A perturbation series with a proved remainder for a particle on the 3-sphere

A particle on the unit 3-sphere has H = −∇² + V with V = gP and P = 2 cos θ + cos³θ (ħ²/2m = 1), where θ is the angle from a pole. E₀ is its lowest energy. Enclose E₀ for every g ≥ 0.

Bounds are rounded outwards (lower ones down, upper ones up). Percentage gaps come from the rounded numbers as printed.

The ground state has no node, so work among functions of θ alone. Here ∇²ψ = ψ″ + 2ψ′ cot θ, with weight sin²θ. Put c = cos θ ∈ [−1, 1].

For W = w(c) sin θ, E₀ lies between the extremes of the local energy of exp(−∫W), U = V + div W − W², where div W = 3cw − (1 − c²)dw/dc. Expand W = gW₁ + g²W₂, and make U constant order by order. At order k, div Wₖ must be a source's mean minus that source, where ⟨cⁿ⁺²⟩/⟨cⁿ⟩ = (n + 1)/(n + 4) and odd moments vanish.

Order 1. The source is P = c³ + 2c, with mean 0. So div W₁ = −c³ − 2c and W₁ = (−c²/5 − 4/5) sin θ.

Order 2. The source is −W₁² = c⁶/25 + 7c⁴/25 + 8c²/25 − 16/25, with mean 1/320 + 7/200 + 2/25 − 16/25 = −167/320. So div W₂ = −c⁶/25 − 7c⁴/25 − 8c²/25 + 189/1600 and W₂ = (−c⁵/200 − 61c³/1200 − 189c/1600) sin θ.

What remains is U = −167g²/320 + g³A − g⁴W₂², with A = −2W₁W₂ = c⁹/500 + 79c⁷/3000 + 401c⁵/4000 + 29c³/480 − 189c/1000. Now
  12000A + 2470400/2187 = (c − 2/3)²[(c + 1)[(c + 1/6)²[24c⁴ + 1018c²/3 + (27539/18 − 10c/3)] + (4187623/1944 − 152c/3)] + 186260/729] + (16300/81)(c − 4/9)² ≥ 0
  2470400/2187 − 12000A = (c + 2/3)²[(1 − c)[(c − 1/6)²[24c⁴ + 1018c²/3 + (10c/3 + 27539/18)] + (152c/3 + 4187623/1944)] + 186260/729] + (16300/81)(c + 4/9)² ≥ 0
and as |cⁿ sin θ| ≤ √(nⁿ/(n + 1)ⁿ⁺¹), |W₂| ≤ (1/4800)(25√5/9 + 183√3/4 + 567/2) ≤ √(1/169). So
  −167g²/320 − 3088g³/32805 − g⁴/169 ≤ E₀ ≤ 3088g³/32805 − 167g²/320

At three couplings, the last bounds on E₀ and their gap as a share of the second-order term are
g | lower | upper | numerical (uncertified) | size of that term | gap
1/8 | −0.00834 | −0.00797 | −0.00814 | 0.00815 | 4.5%
1/2 | −0.1427 | −0.1187 | −0.1276 | 0.130 | 18%
2 | −2.94 | −1.33 | −1.65 | 2.09 | 77%